Choosing operators to bound the splitting between two spin states: 4 electrons in 4 orbitals of CuClH⁺

CuClH⁺, linear at the metal. Bond lengths in Å: Cu–Cl 2.03; Cu–H 1.51. We keep 4 electrons in 4 localized RHF/def2-SVP orbitals, and freeze the other 42. Filled in the mean field: 1 = σ(Cu–H), 2 = sp(Cl) − s(H). Empty: 3 = s(Cu), 4 = σ*(Cl–Cu–H).

Let a_p and b_p remove an up and a down electron from orbital p, and E_pq = a_p†a_q + b_p†b_q. Then H = Σ h_pq E_pq + ½ Σ (pq|rs) (E_pq E_rs − δ_qr E_ps) is defined by these rounded integrals, with h_pq = h_qp and (pq|rs) = (qp|rs) = (rs|pq). Any others are set to zero. That can drop small repulsion integrals, apart from their mean field, which we add to h. With that and the rounding, this H is only a model of the active space. Energies are in millihartree.
h11 = −2154, h22 = −1861, h33 = −1441, h44 = −1670, h12 = −150, h13 = 96, h14 = 225, h23 = 12, h24 = 63, h34 = −275
(11|11) = 641, (11|22) = 313, (11|33) = 344, (11|44) = 541, (22|22) = 485, (22|33) = 272, (22|44) = 328, (33|33) = 299, (33|44) = 304, (44|44) = 504
(12|12) = 43, (13|13) = 19, (14|14) = 202, (23|23) = 8, (24|24) = 77, (34|34) = 20
(11|12) = −2, (11|13) = −49, (11|14) = −103, (11|23) = −11, (11|24) = −104, (11|34) = 72, (22|12) = 61, (22|13) = −23, (22|14) = −45, (22|23) = −7, (22|24) = 72, (33|12) = 16, (33|13) = −19, (33|14) = −61, (33|23) = 4, (33|24) = −21, (33|34) = 25, (44|12) = −4, (44|13) = −43, (44|14) = −50, (44|23) = −11, (44|24) = −74, (44|34) = 48
(12|13) = −17, (12|14) = −72, (12|23) = 2, (12|24) = 32, (12|34) = 6, (13|14) = 48, (13|24) = 3, (13|34) = −14, (14|24) = −12, (14|34) = −45, (23|24) = −4, (24|34) = −20

Let E₁ be the lowest energy of this finite-basis H for 4 electrons with total spin 0 (sector 1), and E₂ that for 4 electrons with total spin 1 (sector 2), in the same orbitals. To bound E₂ − E₁ we need both energies from both sides. ⟨H⟩ is linear in the moments γ_pq = ⟨E_pq⟩ and Γ(pq|rs) = ⟨E_pq E_rs⟩ − δ_qr γ_ps, the spin-free one- and two-electron reduced density matrices (RDMs). As H is real, we can take the state to be real, with γ_pq = γ_qp and Γ(pq|rs) = Γ(rs|pq) = Γ(qp|sr). Minimizing ⟨H⟩ over all values of the moments that meet a chosen set of necessary conditions is a semidefinite program, and gives a lower bound (the variational 2-RDM method, or bootstrap).

Our operators are the excitations E_pq, the triplet excitations M_pq = √6 b_p†a_q, the singlet pairs S_pq = b_q a_p + b_p a_q, the triplet pairs T_pq = √6 a_q a_p, the hole pairs S† and T†, and c_p = √2 a_p and c†. The square roots only clear fractions. Averaging a state over all directions of its spin leaves γ and Γ unchanged, so we always do so, for trial states too. Then γ and Γ determine the averages of our operators' products. Normal ordering gives
⟨E_pq†E_rs⟩ = δ_pr γ_qs + Γ(qp|rs)
⟨M_pq†M_rs⟩ = 3δ_pr γ_qs − Γ(qp|rs) − 2Γ(qs|rp)
⟨S_pq†S_rs⟩ = Γ(pr|qs) + Γ(ps|qr)
For holes, add 2δ_pq w_rs + 2δ_rs w_pq − δ_ps w_rq − δ_rq w_ps to each Γ(pq|rs), where w = δ − γ.

The N-representability conditions that we impose are:
- Sum rules, two for the number of electrons and one for the total spin: in sector 1, Σ γ_pp = 4, Σ_r Γ(pq|rr) = 3γ_pq and Σ_r Γ(pr|rq) = 0, and in sector 2, Σ γ_pp = 4, Σ_r Γ(pq|rr) = 3γ_pq and Σ Γ(pq|qp) = −4.
- Box bounds: 0 ≤ γ_pp ≤ 2, 0 ≤ Γ(pp|qq) ≤ 4, and any other γ is within ±1 and Γ within ±2.
- ⟨A†A⟩ ≥ 0 for each single operator A above.
- The square O†O has ⟨O†O⟩ ≥ 0 for every real combination O of the operators in a chosen basis, so that their moment matrix ⟨A†B⟩ is positive semidefinite. It has a block for each type of operator, and the constant 1 counts as type E. Complete blocks give the P (S, T), Q (S†, T†) and G (E, M) conditions.

This H is small enough to diagonalize, so we do that first. To make a trial state for each sector, we take the main kets of its exact lowest state, and optimize and round their amplitudes. Each trial state, which we don't normalize, gives an upper bound. In its kets, pq creates the singlet pair a_p†b_q† + a_q†b_p†, pp creates a_p†b_p†, and a lone p creates a_p†.
ψ₁ = 100|11 22⟩ − 34|22 44⟩ − 18|22 34⟩ + 13|11 23⟩ + 11|11 24⟩ − 10|12 44⟩ − 10|22 33⟩ − 7|12 34⟩ − 6|13 22⟩ − 5|11 44⟩ − 4|12 33⟩ − 3|14 22⟩ − 3|23 44⟩ − 2|11 33⟩
Its energy is U₁ ≈ −5832.335, and its correlation energy, counted from its first ket, is 94. The orbitals hold 1.67, 1.92, 0.12 and 0.30 electrons, each rounded separately.

ψ₂ = 50|22 1 4⟩ + 36|22 1 3⟩ − 29|11 2 4⟩ − 26|11 2 3⟩ + 8|23 1 4⟩ − 8|44 1 2⟩ − 4|33 1 2⟩ − 3|14 2 3⟩ − 3|22 3 4⟩ + 3|44 2 3⟩ + 2|24 1 3⟩ − 2|44 1 3⟩ + |11 3 4⟩
Its energy is U₂ ≈ −5801.230. The orbitals hold 1.27, 1.68, 0.39 and 0.66 electrons. We also solve each sector with complete blocks beforehand, and use those bounds and the exact energies to decide when to stop.

Each sector's gap is its U minus its lower bound, a gain is a rise of that bound, and the window on E₂ − E₁ is the sum of the two gaps. We use one basis for both sectors. We start with the operators that come nearest to annihilating ψ₁:
Block E: E13, E21, E23, E24, E33
Block M: M11, M13, M21, M22, M23, M24, M43
Block S: S13, S14, S33
Block S†: S12†, S14†, S22†, S23†, S24†
Block T: T13, T14, T34
Block T†: T12†, T23†, T24†
Block c: c3
Block c†: c2†
The bounds are then −8226 and −8551.

At each step we look for single operators or groups of up to three that would rule out either sector's minimizer, and shortlist them by cheap estimates that use the trial states. We try each candidate by solving both sectors again, and keep the one that narrows the window most per operator. Those that we show or work through are picked afterwards: the winner, the best for each sector alone, and a sample that favours the better ones. We give each with the lowest eigenvalue that its block would have at each sector's minimizer. It can gain only where that is negative. Choices are made before rounding, and ties or very near ties are broken arbitrarily. Gains, losses and computed bounds follow from the rounded gaps, so a very small gain or loss shows as zero. Moments, matrix entries, weights and other diagnostics are each rounded from unrounded values, so they can disagree in the last digits, or show as zero when small. Numbers are computed in floating point unless they are called proved. Proved bounds are rounded outwards, and their differences come from the printed numbers. By the minimizer we mean the optimal moments, taken near their analytic centre if they aren't unique.

The dual solution is a certificate: it writes ⟨H⟩ as the bound plus nonnegative terms, such as weighted squares. A term's slack is its value in ψ, so the slacks add up to the gap and show where the bound, or ψ, falls short. In a tight certificate, an operator's square can therefore have a large weight only if the operator nearly annihilates ψ. A certificate's split into squares isn't unique, so squares that we quote in different places can come from different splits.

Step 1. The gaps are 2394 and 2750. We try 20 candidates, and show 8.
Sector 1. Slack in each block or other part of the certificate, leaving out any that rounds to zero: box bounds 2211, single operators 138, E 11, M 16, S 13, S† 3, T 1, T† 1.
Sector 1. The off-diagonal moments that lower the minimizer's energy most, relative to ψ₁, are γ34 = 1 (0.18 in ψ₁; coefficient −550 in ⟨H⟩, counting every term with this moment), Γ(11|14) = 1.75 (−0.02 in ψ₁; coefficient −206 in ⟨H⟩), Γ(11|24) = 2 (0.31 in ψ₁; coefficient −208 in ⟨H⟩) and Γ(14|14) = −2 (−0.53 in ψ₁; coefficient 202 in ⟨H⟩).
The minimizer in sector 1 has Γ(12|14) = 2 (0.09 in ψ₁; coefficient −144 in ⟨H⟩) and Γ(11|14) = 1.75 (−0.02 in ψ₁; coefficient −206 in ⟨H⟩). For A = M14, B = M11 and C = M21,
⟨A†A⟩ = 3γ44 − 2Γ(11|44) − Γ(14|41) = 0.63
⟨A†B⟩ = 3γ14 − 3Γ(11|14) = −7.05, ⟨B†B⟩ = 3γ11 − 3Γ(11|11) = 2.15
⟨A†C⟩ = −3Γ(12|14) = −6, ⟨B†C⟩ = −3Γ(11|12) = −1.14, ⟨C†C⟩ = 3γ11 − 2Γ(11|22) − Γ(12|21) = 1.69
So O = A + 0.7B + 0.7C has ⟨O†O⟩ = −17, against 0.5 in ψ₁.
add | eigenvalue in sector 1 | in sector 2 | gain in sector 1 | in sector 2
E34 | −3.6 | −3.9 | 185 | 244
E44 | −2.4 | −3.1 | 199 | 265
M12 | −8.2 | −8.5 | 210 | 216
M14 | −12 | −13 | 959 | 836
S44 | −5.2 | −6.1 | 343 | 389
S11† | −6.7 | −7.8 | 634 | 667
S11†, S33†, S44† | −12 | −12 | 1254 | 1414
S13†, S33† | −8.3 | −7.0 | 223 | 183
We keep M14, which moves an electron from σ*(Cl–Cu–H) to σ(Cu–H) and flips its spin. The operator M14 − 1.6 M13 takes an electron from the combination of orbitals φ4 − 1.6φ3 (where φ_p is orbital p), which holds only 0.011 electrons. So its square averages to only 0.034 in ψ₁, against 0.76 for M14 alone. The new certificate in sector 1 has M14 in the square of M14 − 0.62 M13 + 0.24 M24 + 0.2 M21 + …, with weight 120, and its cross terms with M14 supply all of the coefficient −144 of Γ(12|14) in ⟨H⟩.

Step 2. The gaps are 1435 and 1914. We try 23 candidates, and show 6.
Sector 1. Slack by part: box bounds 1160, single operators 211, E 5, M 34, S 7, S† 14, T 2, T† 2.
Sector 1. Off the diagonal, the energy is lowered most by γ34 = 0.99 (0.18 in ψ₁; coefficient −550 in ⟨H⟩), Γ(11|24) = 1.76 (0.31 in ψ₁; coefficient −208 in ⟨H⟩) and Γ(14|14) = −2 (−0.53 in ψ₁; coefficient 202 in ⟨H⟩).
Sector 2. Terms with most slack, taking at most one from each block: 202(2 + Γ(14|14)) has 398; 96(2 + Γ(13|14)) has 194.
The minimizer in sector 2 has Γ(14|24) = 2 (−0.03 in ψ₂; coefficient −24 in ⟨H⟩) and Γ(14|14) = −2 (−0.03 in ψ₂; coefficient 202 in ⟨H⟩). For A = M41, B = M24 and C = M14,
⟨A†A⟩ = 3γ11 − 2Γ(11|44) − Γ(14|41) = 2.07
⟨A†B⟩ = −3Γ(14|24) = −6, ⟨B†B⟩ = 3γ44 − 2Γ(22|44) − Γ(24|42) = 1.47
⟨A†C⟩ = −3Γ(14|14) = 6, ⟨B†C⟩ = −2Γ(12|44) − Γ(14|42) = 0.27, ⟨C†C⟩ = 3γ44 − 2Γ(11|44) − Γ(14|41) = 1.86
So O = A + 0.8B − 0.7C has ⟨O†O⟩ = −14, against 4.2 in ψ₂.
add | eigenvalue 1 | eigenvalue 2 | gain 1 | gain 2
E34 | −3.0 | −3.5 | 153 | 210
E42, E44 | −3.9 | −5.2 | 178 | 317
M32 | −10 | −10 | 42 | 41
M41 | −8.9 | −10 | 401 | 451
M44 | −10 | −12 | 324 | 497
S11†, S33†, S44† | −11 | −12 | 642 | 852
We keep M41, which moves an electron from σ(Cu–H) to σ*(Cl–Cu–H) and flips its spin.

Step 3. The gaps are 1034 and 1463. We try 24 candidates, and show 9.
Sector 1. Terms with most slack: 77(2 + Γ(24|24)) has 148; 77Γ(22|22) has 141; the square of S22 with weight 38 has 141.
The minimizer in sector 2 has Γ(34|44) = −1.82 (0.02 in ψ₂; coefficient 96 in ⟨H⟩), γ33 = 1.27, γ34 = 1, γ44 = 0.94, Γ(33|44) = 1.21, Γ(34|43) = −0.94 and Γ(44|44) = 0. For O = M43 − M44,
⟨O†O⟩ = [3γ33 − 2Γ(33|44) − Γ(34|43)] + [3γ44 − 3Γ(44|44)] − 2[3γ34 − 3Γ(34|44)] = 2.33 + 2.82 − 16.92 = −11.77, against 0.2 in ψ₂.
add | eigenvalue 1 | eigenvalue 2 | gain 1 | gain 2
E34 | −3.0 | −3.5 | 184 | 211
E34, E43, E44 | −5.2 | −6.4 | 362 | 478
M31 | −5.7 | −6.0 | 183 | 149
M33 | −9.1 | −6.8 | 331 | 116
M44 | −10 | −13 | 331 | 475
S22, S34 | −9.0 | −9.0 | 222 | 238
S23 | −2.2 | −0.065 | 80 | 5
S44 | −2.4 | −4.5 | 49 | 96
S11† | −2.8 | −3.7 | 71 | 104
We keep M44, which flips the spin in σ*(Cl–Cu–H). The operator M44 − 1.3 M43 takes an electron from the combination of orbitals φ4 − 1.3φ3, which holds only 0.016 electrons. So its square averages to only 0.088 in ψ₂, against 1.9 for M44 alone. The new certificate in sector 2 has M44 in the square of M44 + 0.95 M13 + 0.8 M24 − 0.46 M43 + …, with weight 17, and its cross terms with M44 supply −81 of the coefficient −148 of Γ(24|44) in ⟨H⟩.

Step 4. The gaps are 703 and 988. We try 22 candidates, and show 6.
Sector 1. Slack by part: box bounds 444, single operators 99, E 1, M 142, S 3, S† 12, T 1, T† 1.
Sector 1. Terms with most slack: 77(2 + Γ(24|24)) has 148; the square of M41 − 0.73 M13 − 0.24 M14 + 0.19 M24 + … with weight 40 has 122.
Sector 2. Terms with most slack: the square of M41 − 0.87 M14 − 0.27 M21 − 0.25 M13 + … with weight 45 has 192; 77(2 + Γ(24|24)) has 152.
The minimizer in sector 1 has Γ(34|34) = −2 (0.07 in ψ₁; coefficient 20 in ⟨H⟩) and Γ(33|44) = 1.74 (0.07 in ψ₁). For A = M34 and B = M43,
⟨A†A⟩ = 3γ44 − 2Γ(33|44) − Γ(34|43) = 0
⟨A†B⟩ = −3Γ(34|34) = 6, ⟨B†B⟩ = 3γ33 − 2Γ(33|44) − Γ(34|43) = 0.56
So O = A − B has ⟨O†O⟩ = −11, against 1.3 in ψ₁.
add | eigenvalue 1 | eigenvalue 2 | gain 1 | gain 2
M12 | −9.4 | −10 | 173 | 134
M34 | −8.0 | −7.3 | 196 | 81
S22, S44 | −7.7 | −8.1 | 227 | 231
S11†, S44† | −5.6 | −6.0 | 329 | 475
S33†, S44† | −7.2 | −7.4 | 197 | 212
S34† | −3.4 | −3.8 | 20 | 58
We keep S11† and S44†.

Step 5. The gaps are 374 and 513. We try 23 candidates, and show 6.
Sector 1. Terms with most slack: the square of S11† + 0.81 S44† − 0.26 S24† + 0.24 S22† + … with weight 84 has 84; the square of M14 − 0.99 M13 + 0.5 M41 + 0.34 M24 + … with weight 46 has 82; 20(2 + Γ(34|34)) has 41.
The minimizer in sector 2 has Γ(12|32) = −2 (−0.01 in ψ₂; coefficient 4 in ⟨H⟩), Γ(22|22) = 0 (1.37 in ψ₂), γ11 = 0.86, γ22 = 0.98, γ33 = 1.35, Γ(11|33) = 0.78 and Γ(13|31) = −0.57. For O = S13† + S22†,
⟨O†O⟩ = [2 − γ11 − γ33 + Γ(11|33) + Γ(13|31)] + [4 − 4γ22 + 2Γ(22|22)] + 4Γ(12|32) = 0.00 + 0.08 − 8.00 = −7.92, against 0.44 in ψ₂.
add | eigenvalue 1 | eigenvalue 2 | gain 1 | gain 2
M32 | −10 | −10 | 39 | 41
M34 | −7.5 | −6.3 | 186 | 86
M42 | −5.5 | −5.5 | 45 | 25
S44 | −3.2 | −2.6 | 52 | 66
S13† | −4.3 | −4.9 | 128 | 168
T23 | −1.7 | −0.17 | 27 | 1
We keep S13†, which puts a singlet pair into σ(Cu–H) and s(Cu). To see why S14† and S13† go together, note that S14†|22 1 3⟩ = −S13†|22 1 4⟩. These kets have amplitudes 36 and 50 in ψ₂, so they cancel in S14† + 0.72 S13†. Its square averages to 0.0042 in ψ₂, against 0.25 for S14† alone. The new certificate in sector 2 has S13† in the square of S13† + 0.83 S14† − 0.46 S44† − 0.2 S11† + …, with weight 76, and its cross terms with S13† supply 126 of the coefficient 144 of Γ(11|34) in ⟨H⟩.

Step 6. The gaps are 245.8 and 345. We try 21 candidates, and show 10.
Sector 1. Terms with most slack: the square of S11† + 0.79 S44† − 0.4 S13† − 0.34 S23† + … with weight 68 has 57; 20(2 + Γ(34|34)) has 41; the square of M13 − 0.66 M14 − 0.32 M41 + 0.24 M44 + … with weight 60 has 39.
The minimizer in sector 2 has Γ(23|23) = −2 (0.00 in ψ₂; coefficient 8 in ⟨H⟩), γ33 = 1.35 (0.39 in ψ₂), Γ(22|22) = 0.07 (1.37 in ψ₂), γ22 = 0.98 and Γ(33|33) = 0.70. For O = S22† + S33†,
⟨O†O⟩ = [4 − 4γ22 + 2Γ(22|22)] + [4 − 4γ33 + 2Γ(33|33)] + 4Γ(23|23) = 0.22 + 0.00 − 8.00 = −7.78, against 2.5 in ψ₂.
add | eigenvalue 1 | eigenvalue 2 | gain 1 | gain 2
E44 | −1.1 | −2.0 | 16.8 | 23
M34 | −6.3 | −6.6 | 102.5 | 66
M42 | −5.0 | −5.6 | 26.7 | 22
S11, S44 | −5.6 | −5.3 | 80.3 | 91
S22 | −3.1 | −3.5 | 12.9 | 16
S22, S34, S44 | −6.1 | −6.1 | 85.5 | 94
S22, S44 | −5.2 | −5.3 | 54.2 | 60
S44 | −3.5 | −3.4 | 37.4 | 38
S33† | −6.6 | −7.5 | 90.7 | 97
S34† | −3.8 | −4.6 | 61.6 | 76
We keep S33†, which puts a singlet pair into s(Cu). The new certificate in sector 2 has S33† in the square of S44† + 0.95 S11† + 0.92 S33† + 0.4 S22† + …, with weight 5.4, and its cross terms with S33† supply all of the coefficient 19 of Γ(13|13) in ⟨H⟩.

Step 7. The gaps are 155.1 and 248.0. We try 23 candidates, and show 9.
The minimizer in sector 2 has Γ(23|24) = 2 (0.02 in ψ₂; coefficient −8 in ⟨H⟩), Γ(22|22) = 0.13 (1.37 in ψ₂), γ22 = 1.03, γ33 = 1.22, γ44 = 0.67, Γ(33|44) = 1.20 and Γ(34|43) = −0.67. For O = S22† − 0.9 S34†,
⟨O†O⟩ = [4 − 4γ22 + 2Γ(22|22)] + 0.81[2 − γ33 − γ44 + Γ(33|44) + Γ(34|43)] − 3.6Γ(23|24) = 0.14 + 0.52 − 7.20 = −6.54, against 0.74 in ψ₂.
add | eigenvalue 1 | eigenvalue 2 | gain 1 | gain 2
E14, E31, E32 | −2.5 | −3.0 | 36.4 | 38.7
E14, E32, E44 | −2.3 | −3.3 | 32.1 | 44.2
E44 | −1.0 | −1.5 | 12.1 | 16.6
M12 | −1.3 | −1.4 | 31.7 | 23.5
M31 | −2.5 | −3.6 | 37.5 | 29.1
M34 | −2.7 | −2.9 | 61.0 | 27.6
S34† | −4.1 | −5.3 | 89.6 | 123.9
T24 | −1.7 | −2.0 | 23.0 | 9.1
T14† | −0.94 | −0.53 | 7.2 | 2.6
We keep S34†, which puts a singlet pair into s(Cu) and σ*(Cl–Cu–H). Note that S34†|22 1 4⟩ = −0.5 S44†|22 1 3⟩. These kets have amplitudes 50 and 36 in ψ₂, so they cancel in S34† + 0.69 S44†. Its square averages to 0.37 in ψ₂, against 1.0 for S34† alone. The new certificate in sector 2 has S34† in the square of S34† + 0.9 S11† − 0.69 S14† + 0.66 S44† + 0.41 S33† + …, with weight 28, and its cross terms with S34† supply −121 of the coefficient −550 of γ34 in ⟨H⟩.

Step 8. The gaps are 65.5 and 124.1. We try 25 candidates, and show 7.
Sector 1. Terms with most slack: the square of S44† + 0.81 S34† + 0.79 S22† − 0.74 S12† + … with weight 7.8 has 22; the square of M24 − 0.98 M23 + 0.78 M43 + 0.66 M44 + … with weight 7.8 has 12; the square of M34 with weight 8.3 has 6.
Sector 2. Terms with most slack: the square of M23 + 0.86 M43 − 0.81 M41 + 0.7 M24 + … with weight 5.8 has 27; the square of E34 with weight 32 has 21; the square of S11† − 0.68 S24† + 0.64 S44† − 0.41 S12† + … with weight 37 has 20.
The minimizer in sector 2 has Γ(23|33) = 0.55 (0.03 in ψ₂; coefficient 8 in ⟨H⟩), Γ(22|33) = 0.32, Γ(23|32) = −0.23 and Γ(33|33) = 0.19. For O = S23 − 0.9 S33,
⟨O†O⟩ = [Γ(22|33) + Γ(23|32)] + 1.62Γ(33|33) − 3.6Γ(23|33) = 0.09 + 0.31 − 1.98 = −1.58, against 0.19 in ψ₂.
add | eigenvalue 1 | eigenvalue 2 | gain 1 | gain 2
E14, E32 | −1.2 | −1.6 | 13.8 | 25.8
E14, E32, E41 | −1.5 | −1.9 | 14.4 | 26.3
M31, M33, M34 | −2.8 | −1.8 | 45.1 | 60.6
M33, M34 | −2.7 | −1.6 | 37.6 | 44.5
M34 | −2.5 | −0.91 | 37.6 | 21.1
S23 | −0.0040 | −0.88 | 0.2 | 13.0
T24 | −0.92 | −0.74 | 13.7 | 7.4
We keep M34, which moves an electron from σ*(Cl–Cu–H) to s(Cu) and flips its spin. Note that M44|22 34⟩ = −M34|22 44⟩. These kets have amplitudes −18 and −34 in ψ₁, so they cancel in M44 + 0.53 M34. Its square averages to 0.084 in ψ₁, against 0.25 for M44 alone. The new certificate in sector 1 has M34 in the square of M34 + 0.93 M44 + 0.45 M11 − 0.07 M43 + …, with weight 26, and its cross terms with M34 supply 11 of the coefficient 20 of Γ(34|34) in ⟨H⟩.

Step 9. The gaps are 27.88 and 103.0. We try 26 candidates, and show 8.
The minimizer in sector 2 has Γ(14|23) = 1.87 (0.01 in ψ₂; coefficient 0 in ⟨H⟩). For A = M24, B = M31 and C = M44,
⟨A†A⟩ = 3γ44 − 2Γ(22|44) − Γ(24|42) = 1.22
⟨A†B⟩ = −Γ(13|24) − 2Γ(14|23) = −1.99, ⟨B†B⟩ = 3γ11 − 2Γ(11|33) − Γ(13|31) = 3.45
⟨A†C⟩ = −3Γ(24|44) = −0.86, ⟨B†C⟩ = −Γ(13|44) − 2Γ(14|43) = −0.62, ⟨C†C⟩ = 3γ44 − 3Γ(44|44) = 1.73
So O = A + 0.6B + 0.6C has ⟨O†O⟩ = −0.78, against 1.8 in ψ₂.
add | eigenvalue 1 | eigenvalue 2 | gain 1 | gain 2
E14, E32 | −0.46 | −1.4 | 4.53 | 15.8
E22 | −0.080 | −0.39 | 0.90 | 8.8
M31 | −0.51 | −1.1 | 7.49 | 20.1
M33 | 0 | −1.3 | 0.00 | 23.4
M42 | −0.61 | −0.74 | 7.81 | 6.8
S11, S44 | −0.13 | −0.31 | 3.48 | 12.4
T23, T24 | −0.21 | −1.0 | 5.73 | 24.3
T24 | −0.19 | −0.27 | 3.93 | 1.9
We keep M31, which moves an electron from σ(Cu–H) to s(Cu) and flips its spin.

Step 10. The gaps are 20.39 and 82.9. We try 29 candidates, and show 8.
Sector 1. Slack by part: E 0.1, M 9.0, S 1.2, S† 8.7, T 0.7, T† 0.7.
Sector 2. Off the diagonal, the energy is lowered most by Γ(11|24) = 0.46 (0.08 in ψ₂; coefficient −208 in ⟨H⟩), Γ(14|14) = −0.24 (−0.03 in ψ₂; coefficient 202 in ⟨H⟩) and Γ(11|34) = 0.38 (0.62 in ψ₂; coefficient 144 in ⟨H⟩).
The minimizer in sector 1 has Γ(24|24) = −0.27 (−0.08 in ψ₁; coefficient 77 in ⟨H⟩) and Γ(33|44) = 0.24 (0.07 in ψ₁). For A = M24, B = M43 and C = M42,
⟨A†A⟩ = 3γ44 − 2Γ(22|44) − Γ(24|42) = 0.18
⟨A†B⟩ = −3Γ(24|34) = −0.03, ⟨B†B⟩ = 3γ33 − 2Γ(33|44) − Γ(34|43) = 0.28
⟨A†C⟩ = −3Γ(24|24) = 0.82, ⟨B†C⟩ = 3γ23 − 2Γ(23|44) − Γ(24|43) = 0.96, ⟨C†C⟩ = 3γ22 − 2Γ(22|44) − Γ(24|42) = 4.67
So O = A + 0.9B − 0.3C has ⟨O†O⟩ = −0.24, against 0.34 in ψ₁.
add | eigenvalue 1 | eigenvalue 2 | gain 1 | gain 2
E22, E43 | −0.010 | −0.57 | 0.04 | 21.4
E22, E43, E44 | −0.053 | −0.89 | 1.75 | 37.4
E42 | −0.059 | −0.27 | 0.76 | 3.0
M12 | −0.12 | −0.15 | 1.50 | 2.8
M33 | 0 | −1.2 | 0.00 | 19.4
M42 | −0.40 | −0.038 | 8.61 | 0.4
S12 | −0.011 | −0.074 | 0.39 | 3.6
T13† | −0.11 | −0.41 | 2.11 | 2.7
We keep M33, which flips the spin in s(Cu). The operator M33 − 0.8 M34 takes an electron from the combination of orbitals φ3 − 0.8φ4, which holds only 0.017 electrons. So its square averages to only 0.070 in ψ₂, against 1.2 for M33 alone. The new certificate in sector 2 has M33 in the square of M33 − 0.89 M34 − 0.82 M13 + 0.4 M43 + …, with weight 14, and its cross terms with M33 supply 41 of the coefficient 50 of Γ(33|34) in ⟨H⟩.

Step 11. The gaps are 20.39 and 63.5. We try 26 candidates, and show 10.
The minimizer in sector 1 has Γ(44|44) = 0.155 (0.21 in ψ₁), Γ(14|14) = −0.558 (−0.533 in ψ₁; coefficient 202 in ⟨H⟩) and Γ(11|11) = 1.55. For O = S44 + 0.4 S11,
⟨O†O⟩ = 2Γ(44|44) + 0.32Γ(11|11) + 1.6Γ(14|14) = 0.310 + 0.496 − 0.893 = −0.087, against 0.10 in ψ₁.
add | eigenvalue 1 | eigenvalue 2 | gain 1 | gain 2
E34 | −0.0055 | −0.30 | 0.02 | 9.5
E42 | −0.059 | −0.11 | 0.76 | 2.2
M42 | −0.40 | −0.016 | 8.61 | 0.2
S11, S12, S44 | −0.22 | −0.59 | 8.96 | 22.4
S11, S44 | −0.11 | −0.52 | 4.43 | 16.7
S23 | −0.0023 | −0.22 | 0.04 | 1.1
S34 | −0.019 | −0.15 | 0.81 | 5.7
T24 | −0.11 | −0.14 | 2.11 | 0.4
T13†, T34† | −0.18 | −0.34 | 3.76 | 3.5
T14† | −0.057 | 0.31 | 0.45 | 0.0
We keep S11 and S44.

Step 12. The gaps are 15.96 and 46.8. We try 28 candidates, and show 9.
Sector 2. Terms with most slack: the square of M44 − 0.75 M43 + 0.66 M34 − 0.56 M33 + … with weight 30 has 14; the square of S14† − 0.68 S12† + 0.49 S11† + 0.45 S22† + … with weight 63 has 13.
The minimizer in sector 2 has Γ(24|44) = 0.21 (0.07 in ψ₂; coefficient −148 in ⟨H⟩), Γ(22|44) = 0.68 (1.11 in ψ₂), Γ(24|42) = −0.48 and Γ(44|44) = 0.04. For O = S44 − 0.9 S24,
⟨O†O⟩ = 2Γ(44|44) + 0.81[Γ(22|44) + Γ(24|42)] − 3.6Γ(24|44) = 0.08 + 0.16 − 0.76 = −0.52, against 0.18 in ψ₂.
add | eigenvalue 1 | eigenvalue 2 | gain 1 | gain 2
1 | −0.027 | −0.094 | 0.24 | 1.6
E14, E41, E42 | −0.11 | −0.33 | 2.39 | 7.4
M42 | −0.35 | −0.10 | 8.11 | 1.4
S12, S22 | −0.23 | −0.38 | 7.37 | 12.5
S12, S22, S23 | −0.30 | −0.46 | 11.02 | 19.9
S22 | −0.058 | −0.10 | 2.44 | 3.4
S24 | −0.048 | −0.41 | 1.07 | 16.9
S34 | −0.015 | −0.11 | 0.27 | 1.4
T13† | −0.086 | −0.14 | 0.71 | 0.6
We keep S24, which takes a singlet pair from sp(Cl) − s(H) and σ*(Cl–Cu–H). Note that S14|11 2 4⟩ = −S24|22 1 4⟩. These kets have amplitudes −29 and 50 in ψ₂, so they cancel in S14 − 0.58 S24. Its square averages to 0.025 in ψ₂, against 0.18 for S14 alone. The new certificate in sector 2 has S24 in the square of S14 − 0.67 S24 + 0.45 S44 − 0.14 S33 + …, with weight 62, and its cross terms with S24 supply −76 of the coefficient −148 of Γ(24|44) in ⟨H⟩.

Step 13. The gaps are 14.89 and 29.90. We try 25 candidates, and show 6.
Sector 1. Terms with most slack: the square of S22† + 0.48 S14† + 0.43 S11† − 0.42 S12† + … with weight 57 has 6.8; the square of M34 + 0.92 M24 − 0.88 M33 + 0.87 M21 + … with weight 13 has 2.7; the square of S44 − 0.41 S13 + 0.31 S11 + 0.3 S14 + … with weight 38 has 2.4.
The minimizer in sector 2 has Γ(13|24) = −0.71 (0.03 in ψ₂; coefficient 6 in ⟨H⟩), γ11 = 1.32, γ44 = 0.61, Γ(13|31) = −0.40 and Γ(24|42) = −0.54. For O = E24 + 0.6 E31,
⟨O†O⟩ = [γ44 + Γ(24|42)] + 0.36[γ11 + Γ(13|31)] + 1.2Γ(13|24) = 0.07 + 0.33 − 0.85 = −0.45, against 0.37 in ψ₂.
add | eigenvalue 1 | eigenvalue 2 | gain 1 | gain 2
E11, E22, E42 | −0.10 | −0.48 | 2.08 | 6.47
E31 | −0.0045 | −0.35 | 0.04 | 2.53
E42 | −0.054 | −0.38 | 1.18 | 3.94
M12 | −0.11 | −0.28 | 2.23 | 6.35
M42 | −0.35 | −0.22 | 8.21 | 2.46
S23 | −0.027 | −0.18 | 1.14 | 3.84
We keep M42, which moves an electron from sp(Cl) − s(H) to σ*(Cl–Cu–H) and flips its spin.

Step 14. The gaps are 6.68 and 27.44. We try 24 candidates, and show 6.
Sector 1. Slack by part: M 2.9, S 1.6, S† 2.2.
Sector 1. Terms with most slack: the square of S22† + 0.88 S14† + 0.78 S11† + 0.47 S24† + … with weight 39 has 1.6; the square of M24 + 0.34 M14 − 0.32 M22 + 0.26 M43 + … with weight 54 has 1.5.
The minimizer in sector 2 has Γ(14|24) = 0.12 (−0.03 in ψ₂; coefficient −24 in ⟨H⟩) and Γ(14|14) = −0.15 (−0.03 in ψ₂; coefficient 202 in ⟨H⟩). For A = S44, B = S11, C = S12 and D = S24,
⟨A†A⟩ = 2Γ(44|44) = 0.13
⟨A†B⟩ = 2Γ(14|14) = −0.30, ⟨B†B⟩ = 2Γ(11|11) = 1.38
⟨A†C⟩ = 2Γ(14|24) = 0.24, ⟨B†C⟩ = 2Γ(11|12) = 0.69, ⟨C†C⟩ = Γ(11|22) + Γ(12|21) = 1.08
⟨A†D⟩ = 2Γ(24|44) = 0.14, ⟨B†D⟩ = 2Γ(12|14) = 0.06, ⟨C†D⟩ = Γ(12|24) + Γ(14|22) = −0.07, ⟨D†D⟩ = Γ(22|44) + Γ(24|42) = 0.36
So O = A + 0.4B − 0.4C − 0.4D has ⟨O†O⟩ = −0.23, against 0.081 in ψ₂.
add | eigenvalue 1 | eigenvalue 2 | gain 1 | gain 2
E43 | −0.0089 | −0.082 | 0.03 | 0.82
S12 | −0.10 | −0.21 | 2.59 | 7.90
S12, S22, S34 | −0.16 | −0.38 | 3.96 | 13.16
T24 | −0.057 | −0.010 | 0.35 | 0.00
T13† | −0.057 | −0.15 | 0.35 | 0.80
T13†, T34† | −0.10 | −0.20 | 1.08 | 1.50
We keep S12, which takes a singlet pair from σ(Cu–H) and sp(Cl) − s(H). Note that S12|22 1 4⟩ = −0.5 S11|11 2 4⟩. These kets have amplitudes 50 and −29 in ψ₂, so they cancel in S12 − 0.86 S11. Its square averages to 0.31 in ψ₂, against 1.0 for S12 alone. The new certificate in sector 2 has S12 in the square of S44 + 0.75 S14 − 0.59 S24 − 0.36 S12 + 0.34 S11 + …, with weight 31, and its cross terms with S12 supply 13 of the coefficient 64 of Γ(12|24) in ⟨H⟩.

With 16 operators added, the gaps are 4.09 and 19.54. We stop here to keep the program small. Complete blocks would leave 1.315 and 2.988.

The sum-of-squares certificate for the conditions that we chose, rounded to rational numbers and verified in exact arithmetic, proves E₁ ≥ −5836.43. These are some of its main squares:
weight | operator | slack
87 | S11† − 0.34 S24† + 0.32 S44† + 0.3 S34† + … | 0.16
56 | M44 − 0.76 M43 + 0.43 M13 + 0.33 M34 + … | 0.59
51 | S44 + 0.32 S11 − 0.26 S13 − 0.15 S12 + … | 0.52
16 | M14 − 0.75 M43 + 0.74 M33 − 0.74 M34 + … | 0.26

The sum-of-squares certificate for the conditions that we chose, rounded to rational numbers and verified in exact arithmetic, proves E₂ ≥ −5820.77. These are some of its main squares:
weight | operator | slack
171 | S14† − 0.38 S12† + 0.34 S24† + 0.26 S13† + … | 1.9
26 | M33 − 0.81 M34 − 0.68 M44 + 0.67 M43 + … | 5.7
17 | M24 + 0.87 M14 − 0.66 M13 + 0.28 M34 + … | 1.7
12 | M43 − 0.94 M44 − 0.54 M13 − 0.47 M23 + … | 1.5

With the trial states, we have proved −5836.43 ≤ E₁ ≤ −5832.33 and −5820.77 ≤ E₂ ≤ −5801.23, and so 11.56 ≤ E₂ − E₁ ≤ 35.20. In particular, sector 1 is the lower. This holds for this rounded H, and is not a bound for the real molecule. Our earlier diagonalization gave E₂ − E₁ ≈ 31.24.